A moment bootstrap for the Hubbard model on the honeycomb lattice at n = 5/6

Spin-½ electrons move on an infinite two-dimensional lattice with sites A and B in each cell. Each cell's bonds, with the far end's cell offset in brackets, are A–B, B–A(1,0), B–A(0,1). Each site has three bonds.

  H = −Σ_bonds t T_ij + Σ_sites U d_i,

with T_ij = Σ_σ (c†_iσ c_jσ + h.c.), n_i = n_i↑ + n_i↓ and d_i = n_i↑ n_i↓. Here t = 1 and U = 4. There are n = 5/6 electrons per site, or 5/3 per cell, and e is the ground-state energy per site. Which families of operators raise the lower bound on e most?

Bounds on e are rounded outwards (lower ones down, upper ones up). Gaps and percentages come from the rounded bounds.

For any operators O_a, the matrix ⟨O_a† O_b⟩ is positive semidefinite. The expectation values (moments) of a ground state averaged over the symmetries of H obey this. So the least energy of all symmetric moments that do, and that have the given density, is a lower bound, which a sum of squares certifies. Sites are named by position, so B10 is site B of cell (1,0). The equation of motion
  [c↑(A11), H] = −[c↑(B01) + c↑(B10) + c↑(B11)] + 4 n↓(A11) c↑(A11)
suggests which O to try.

Positive density matrices on single bonds, kept throughout, give e ≥ −1.9416. At that optimum the amplitudes g = ⟨c†_i↑ c_j↑⟩ around a site have Σg² = 3 × 0.3996² ≈ 0.479, above Pauli's limit ⟨n↑⟩(1 − ⟨n↑⟩) = 0.417 × 0.583 ≈ 0.243. Operators are taken from windows: those of radius 0 to 3, counted in bonds, around the sites A00 B00 hold 2, 6, 14 and 24 sites. Taking as O every c_i and c†_i in the largest window gives −1.4164. That optimum has Σg² = 3 × 0.251² ≈ 0.189. The site is empty, spin up, spin down or doubly occupied with probabilities 0.189, 0.394, 0.394 and 0.023, for which Cauchy–Schwarz allows 0.394(√0.189 + √0.023)² ≈ 0.135, so no state has these moments. Adding b_iσ = (2n_i,−σ − 1)c_iσ gives −1.1155. With windows of radius 0, 1, 2 and 3 this bound is −1.9416, −1.1817, −1.1306 and −1.1155.

Upper bounds come from trial states. Uncorrelated sites, filled at random so as to minimize just the on-site terms, have energy 0. A Hartree–Fock state in a tripled cell (local spins up to 0.24, hardly any net spin, densities that differ by up to 0.12 on equivalent sites) gives e ≤ −0.7980. Separate strips holding 11/12 of the bonds, in matrix-product states of bond dimension 120, give e ≤ −0.8641. A gap is the distance from a lower bound to −0.8641, relative to the energy 0.8641 gained over the uncorrelated sites.

Each round now tries every remaining family and keeps the best. One-site operators fill the window of radius 3, and the others that of radius 2, which has 15 bonds. Here a pair i, j is a bond; a triple i, j, k is any three connected sites; l is two bonds from i; ñ_i = n_i − 1; S is the spin. Adjoints and all spin components are included. The 4-site ρ is the density matrix of the sites A00 B00 A01 A10. A ground state also has ⟨[H, O]⟩ = 0, which is tried for number-conserving O of low degree whose equation needs no new moments. Trials above a size limit were skipped. Each entry is the rise of the rounded lower bound, in percent of the distance 0.2514 from −1.1155 to the upper bound, and 0 stands for anything under 0.05.
family | new moments at first | round 1 | round 2 | round 3 | round 4 | round 5
{n_i, n_i², S_i, c†_i c_j} | 143 | 0 | 0 | 0 | not tried | not tried
{c_i c_i, c_i c_j} | 50 | 0 | 0 | 0 | 0 | 0.2
ñ_i c_j | 90 | 6.3 | 1.7 | not tried | not tried | not tried
S_i c_j | 120 | 22.4 | kept | kept | kept | kept
c†_i c_j c_j | 90 | 1.0 | 0.7 | not tried | not tried | not tried
c†_i c_j c_k | 995 | 3.9 | 3.5 | kept | kept | kept
c_i c_j c_k | 127 | 0 | 0 | 0.2 | kept | kept
ñ_i c_l | 190 | 2.7 | 0.5 | not tried | not tried | not tried
S_i S_l | 79 | 0 | 0 | 0 | not tried | not tried
4-site ρ | 195 | 6.4 | 1.7 | not tried | not tried | not tried
⟨[H, O]⟩ = 0 | 0 | 0 | 0.1 | 0.2 | 0.3 | kept
Most of what 4-site ρ offered in round 1 is also supplied by S_i c_j. Most of what ñ_i c_j offered in round 1 is also supplied by S_i c_j.

In the ladder each row adds to those above it. The last columns are some uncertified means at one optimum. Sums and limits use their unrounded values.
added | moments | largest matrix | seconds for this solve alone | lower bound | gap | d_i | T_ij | S_i·S_j | Σg² | its Cauchy–Schwarz limit
bonds only | 10 | 4 | <0.1 | −1.9416 | 125% | 0.114 | 1.598 | −0.329 | 0.479 | 0.228
c_i | 24 | 24 | <0.1 | −1.4164 | 64% | 0.023 | 1.005 | −0.466 | 0.189 | 0.135
b_i | 54 | 48 | <0.1 | −1.1155 | 29% | 0.055 | 0.889 | −0.344 | 0.148 | 0.179
S_i c_j | 174 | 78 | 0.2 | −1.0593 | 23% | 0.070 | 0.892 | −0.189 | 0.149 | 0.195
c†_i c_j c_k | 1481 | 210 | 15 | −1.0505 | 22% | 0.072 | 0.893 | −0.171 | 0.149 | 0.198
c_i c_j c_k | 1554 | 210 | 14 | −1.0499 | 22% | 0.072 | 0.892 | −0.170 | 0.149 | 0.198
⟨[H, O]⟩ = 0 | 1554 | 210 | 13 | −1.0491 | 21% | 0.073 | 0.895 | −0.169 | 0.150 | 0.199
{c_i c_i, c_i c_j} | 1590 | 210 | 13 | −1.0486 | 21% | 0.075 | 0.900 | −0.168 | 0.152 | 0.200
A spin with three neighbours has Σ_j S_i·S_j ≥ −1.25. In the row 'b_i', a site holds a spin with probability 0.724, which allows −0.905, yet the sum is −1.031. The later rows respect this to 0.01.

From the bound −1.0486 after round 5, leaving out c_i costs 0.1260; b_i costs 0.0536; S_i c_j costs 0.0427; c†_i c_j c_k costs 0.0105; ⟨[H, O]⟩ = 0 costs 0.0012; c_i c_j c_k costs 0.0011; {c_i c_i, c_i c_j} costs 0.0005.

The gap 0.1845 of the best bound splits among the terms of H by the difference of their uncertified means:
term | coefficient per site | mean in the bound | in the best trial state | part of the gap
d_i | 4 | 0.075 | 0.080 | 0.020
T_ij | −1.5 | 0.900 | 0.790 | 0.165

Result: −1.0486 ≤ e ≤ −0.8641, a gap of 21%. The best mean-field energy found, −0.7980, is too high by 0.0661 to 0.2506.